Quantum bond vibrations in a C₁₆H₁₀²⁻ skeleton with one four-membered ring, one five-membered ring, one six-membered ring and one seven-membered ring

In a Su–Schrieffer–Heeger model without Coulomb terms, 18 π electrons in all, each of spin ½, move on 16 carbon atoms, bonded along 1–2–3–4–5–6–7–8–9–10–11–1, 4–9, 6–13–14–15–16–12–13, 7–12. The one-electron matrix h has −t on each of the 19 bonds, and each t is the coordinate of its own untruncated oscillator, with the potential (t − 1)²/κ and the quantum ω. In units of an unstrained bond's hopping, κ = 0.5 and ω = 0.1. Enclose the ground energy E, counted from the free oscillators' zero-point energy.

Bounds are rounded outwards (lower ones down, upper ones up), and both terms of a bond's energy are rounded so as to lower it. The tables' gaps come from the printed numbers.

At t = 1, det(x + h) = (x − 1)(x + 1)(x + 2)(x⁴ + x³ − 4x² + 1)(x⁹ − 3x⁸ − 7x⁷ + 23x⁶ + 15x⁵ − 56x⁴ − 9x³ + 44x² − 4). The occupied Hückel levels are −2.579, −2.142, −1.607, −1.441, −1.262, −1.000, −0.567, −0.336, 0.312, which before rounding give −21.245. A Lewis structure that doubles 1–11, 2–3, 4–5, 6–13, 7–8, 9–10, 12–16, at t = 1.5, gives E ≤ −7·2.5 = −17.5.

At any geometry the electrons' energy is at least −tr|X| + 2μ, with X = h − μ, and tr|X| ≤ tr(A + XA⁻¹X)/2 for every matrix A > 0. That is quadratic in the t's, so H lies above a set of softened harmonic oscillators. For μ = 0 and a diagonal A, each atom adds −A/2. A bond gains −ct², with c the mean of 1/A on its two atoms, and its ground energy is −c/(1 − κc) + (ω/2)(√(1 − κc) − 1).
A = 2, as in McClelland's bound, gives E ≥ −16·1 − 19(0.6667 + 0.0067) = −28.7946. Better, take A = 1.9 on the ten atoms with two bonds and 2.3 on the six atoms with three bonds:
six bonds of type 2–2: c = 10/19, 1 − κc = 14/19, energy −0.7143 − 0.0071
eight bonds of type 2–3: c = 210/437, 1 − κc = 332/437, energy −0.6326 − 0.0065
five bonds of type 3–3: c = 10/23, 1 − κc = 18/23, energy −0.5556 − 0.0058
So E ≥ −(10·1.9 + 6·2.3)/2 − 6·0.7214 − 8·0.6391 − 5·0.5614 = −28.6482.

From above, relaxing the bonds to t = 1 + κp, with p the bond order, moves the levels to −3.25, −2.74, −2.13, −1.85, −1.60, −1.29, −0.78, −0.48, 0.31, at an elastic cost of 3.185. From the unrounded levels, that determinant gives E ≤ −24.405, and mixing in states with one phonon and one electron–hole pair gives E ≤ −24.465 (40 ms). The unrounded levels' HOMO–LUMO gap goes from 0.173 to 0.410. The tables give upper minus lower bound relative to the upper bound's gain over Hückel, here 3.220. The choice A = |X|, with μ at the Fermi level, makes the inequality exact at one geometry. At the relaxed one its diagonal is 1.59, 1.73, 1.58, 1.99, 1.70, 1.90, 1.90, 1.70, 1.99, 1.58, 1.73, 1.96, 1.96, 1.76, 1.78, 1.76. The first two rows are worked above, and the last bound is a separate certificate with a full matrix A.
A | E ≥ | gap
a number | −28.7946 | 134%
by number of bonds | −28.6482 | 130%
|X| with every t ≈ 1.28 | no bound: the oscillators are unstable | undefined
|X| at the relaxed geometry | no bound: the oscillators are unstable | undefined
optimized (30 ms) | −24.717 | 7.8%

The optimized A leaves frequencies of 0.35 to 0.89 times ω. Against the determinant it loses 0.312, 11% of that in the potential's minimum and 89% in zero-point energy, while the phonon admixture gains 0.060. Uncertified:
bonds | Hückel p | relaxed t | mean t in the lower bound
1–2, 1–11 | 0.57 | 1.28 | 1.28
2–3, 10–11 | 0.73 | 1.38 | 1.35
3–4, 9–10 | 0.38 | 1.17 | 1.21
4–5, 8–9 | 0.62 | 1.32 | 1.30
4–9 | 0.56 | 1.29 | 1.25
5–6, 7–8 | 0.61 | 1.31 | 1.32
6–7 | 0.59 | 1.31 | 1.26
6–13, 7–12 | 0.27 | 1.12 | 1.14
12–13 | 0.55 | 1.28 | 1.27
12–16, 13–14 | 0.65 | 1.33 | 1.32
14–15, 15–16 | 0.63 | 1.32 | 1.32

one change | range of relaxed t | E ≥, relaxed A | E ≥, optimized A | E ≤ | gap
ω = 0.03 | as above | unstable | −24.511 | −24.424 | 2.7%
ω = 0.3 | as above | unstable | −25.210 | −24.560 | 20%
ω = 0.5 | as above | unstable | −25.640 | −24.637 | 30%
ω = 1 | as above | unstable | −26.590 | −24.784 | 51%
κ = 0.1 | 1.03 to 1.07 | −21.965 | −21.958 | −21.888 | 11%
κ = 0.2 | 1.05 to 1.15 | −22.672 | −22.655 | −22.532 | 9.6%
κ = 0.3 | 1.07 to 1.22 | −23.375 | −23.346 | −23.175 | 8.9%
κ = 1.2 | 1.22 to 1.95 | unstable | −29.534 | −29.003 | 6.8%
κ = 1.5 | 1.26 to 2.20 | unstable | −31.627 | −30.961 | 6.9%